The best shape of cluster for the Hubbard model on the square lattice at n = 1/5

Spin-½ electrons move on an infinite two-dimensional lattice. The bond vectors, in the lattice basis, are (1,0), (0,1). Each site has four bonds.

  H = −Σ_bonds t T_ij + Σ_sites U d_i,

with T_ij = Σ_σ (c†_iσ c_jσ + h.c.), n_i = n_i↑ + n_i↓ and d_i = n_i↑ n_i↓. Here t = 1 and U = 12. There are n = 1/5 electrons per site, and e is the ground-state energy per site.

Which of these clusters of six sites gives the highest lower bound on e? Sites are named by position, so 10 is the site at (1,0).
  (a) 00 01 02 10 12 20
  (b) 00 01 02 11 20 21
  (c) 02 10 11 12 13 21
  (d) 02 10 11 12 13 22
  (e) 01 02 10 11 12 20
  (f) 00 01 02 10 11 20
  (g) 00 01 02 10 11 21
  (h) 01 02 10 11 12 21
  (i) 00 01 02 10 11 12

Bounds are rounded outwards (lower ones down, upper ones up), and a tiny safety margin can shift even round values. Gaps come from the printed numbers.

Averaging a ground state over the lattice's symmetries keeps its energy and gives equivalent terms equal means. So if a cluster operator h has the same total coefficient, for each type of term, as one cell of H − μ Σ n_i, then e − 0.2μ = ⟨h⟩, which is at least the lowest level λ of h over all sectors of particle number and Sᶻ. Each bound has its own best μ, and a cluster's means refer to a mixture of the lowest states of h with the right density. A cell has two bonds, so with the sites numbered as listed, equal weights are:
cluster | bonds | shape | weight of a bond | of a site
(a) | 12 14 23 35 46 | path | 2/5 | 1/6
(b) | 12 23 24 46 56 | tree | 2/5 | 1/6
(c) | 14 23 34 36 45 | tree | 2/5 | 1/6
(d) | 14 23 34 45 46 | tree | 2/5 | 1/6
(e) | 12 14 25 34 36 45 | 4-ring, two dangling sites | 1/3 | 1/6
(f) | 12 14 23 25 45 46 | 4-ring, two dangling sites | 1/3 | 1/6
(g) | 12 14 23 25 45 56 | 4-ring, two dangling sites | 1/3 | 1/6
(h) | 12 14 25 34 45 46 | 4-ring, two dangling sites | 1/3 | 1/6
(i) | 12 14 23 25 36 45 56 | two 4-rings | 2/7 | 1/6

Upper bounds come from trial states. Uncorrelated sites, filled at random so as to minimize just the on-site terms, have energy 0. A Hartree–Fock state (local spins up to 0.10, a net spin of 0.10 per site) gives e ≤ −0.5739. Separate strips holding 7/8 of the bonds, in matrix-product states of bond dimension 120, give e ≤ −0.5868. A gap is the distance from a lower bound to −0.5868, relative to the energy 0.5868 gained over the uncorrelated sites.

Each bound is at its best μ. N lists the particle numbers in one optimal mixture, with uncertified probabilities.
cluster | equal weights | optimized weights | gap | N | seconds
(a) | −0.8329 | −0.7805 | 33% | 1 (0.80), 2 (0.20) | 0.3
(b) | −0.8732 | −0.7779 | 33% | 1 (0.80), 2 (0.20) | 0.4
(c) | −0.9125 | −0.7751 | 32% | 1 (0.80), 2 (0.20) | 0.3
(d) | −0.9388 | −0.7744 | 32% | 1 (0.80), 2 (0.20) | 0.4
(e) | −0.8321 | −0.7759 | 32% | 1 (0.80), 2 (0.20) | 0.3
(f) | −0.8561 | −0.7751 | 32% | 1 (0.80), 2 (0.20) | 0.3
(g) | −0.8588 | −0.7740 | 32% | 1 (0.80), 2 (0.20) | 0.3
(h) | −0.8728 | −0.7731 | 32% | 1 (0.80), 2 (0.20) | 0.3
(i) | −0.7953 | −0.7729 | 32% | 1 (0.80), 2 (0.20) | 0.2

Cluster (i) is best either way. Reweighting helps (d) most, by 0.1644.

The weights of (a), at μ = −3.38, round to
  h = −0.53 T_12 − 0.93(T_14 + T_23)/2 − 0.54(T_35 + T_46)/2 + 5.96(d_1 + d_2)/2 + 4.4(d_3 + d_4)/2 + 1.64(d_5 + d_6)/2 + 1.74(n_1 + n_2)/2 + 1.25(n_3 + n_4)/2 + 0.39(n_5 + n_6)/2.
With 0, 1, 2, … electrons the lowest levels are about 0.00, −0.105, −0.104, 0.05, 0.39, 1.06, 2.01, 3.23, 4.58, 7.38, 10.35, 14.25, 18.76. The proved minimum gives e ≥ −0.1047 − 3.38 × 0.2 = −0.7807. A separate certificate, not shown, has less rounded coefficients, and its own minimum over all particle numbers gives −0.7805.

For (i), at μ = −3.17, h is the sum over rows of the coefficient times the average of the operators.
operators | equal share | mean at equal shares (uncertified) | optimized coefficient, rounded
T_ij, total −2:
  T_12, T_23, T_45, T_56 | 4/7 | 0.41 | −1.26
  T_14, T_36 | 2/7 | 0.31 | −0.36
  T_25 | 1/7 | 0.55 | −0.38
d_i, total 12:
  d_1, d_3, d_4, d_6 | 2/3 | 0.0005 | 6.03
  d_2, d_5 | 1/3 | 0.002 | 5.97
n_i, total 3.17:
  n_1, n_3, n_4, n_6 | 2/3 | 0.16 | 1.48
  n_2, n_5 | 1/3 | 0.28 | 1.69
The levels are about 0.00, −0.139, −0.139, 0.17, 0.59, 1.41, 2.38, 4.12, 6.06, 8.08, 10.29, 14.04, 18.34. The proved minimum gives e ≥ −0.1394 − 3.17 × 0.2 = −0.7734. A separate certificate with less rounded coefficients gives −0.7729. Equal weights let ⟨T_25⟩ exceed ⟨T_14⟩ by 0.24, and the optimum brings both to about 0.39.

The gap 0.1861 of (i) splits among the terms of H by the difference of their uncertified means:
term | coefficient per site | mean in the bound | in the best trial state | part of the gap
T_ij | −2 | 0.392 | 0.300 | 0.184
d_i | 12 | 0.0009 | 0.0011 | 0.002

Two shapes can share H, each adding its own λ. Pairing (i) with (a), (b), (c), (d), (e), (f), (g) or (h) gains nothing at this precision.

Result: −0.7729 ≤ e ≤ −0.5868, a gap of 32%. The lower bound comes from the separate certificate for cluster (i). The best mean-field energy found, −0.5739, is too high by 0.0129 to 0.1990.

With U set to zero, the optimized bounds become (a) −0.8001, (b) −0.8001, (c) −0.8001, (d) −0.8001, (e) −0.8001, (f) −0.8001, (g) −0.8001, (h) −0.8001 and (i) −0.8001, so now (a), (b), (c), (d), (e), (f), (g), (h) and (i) tie for best.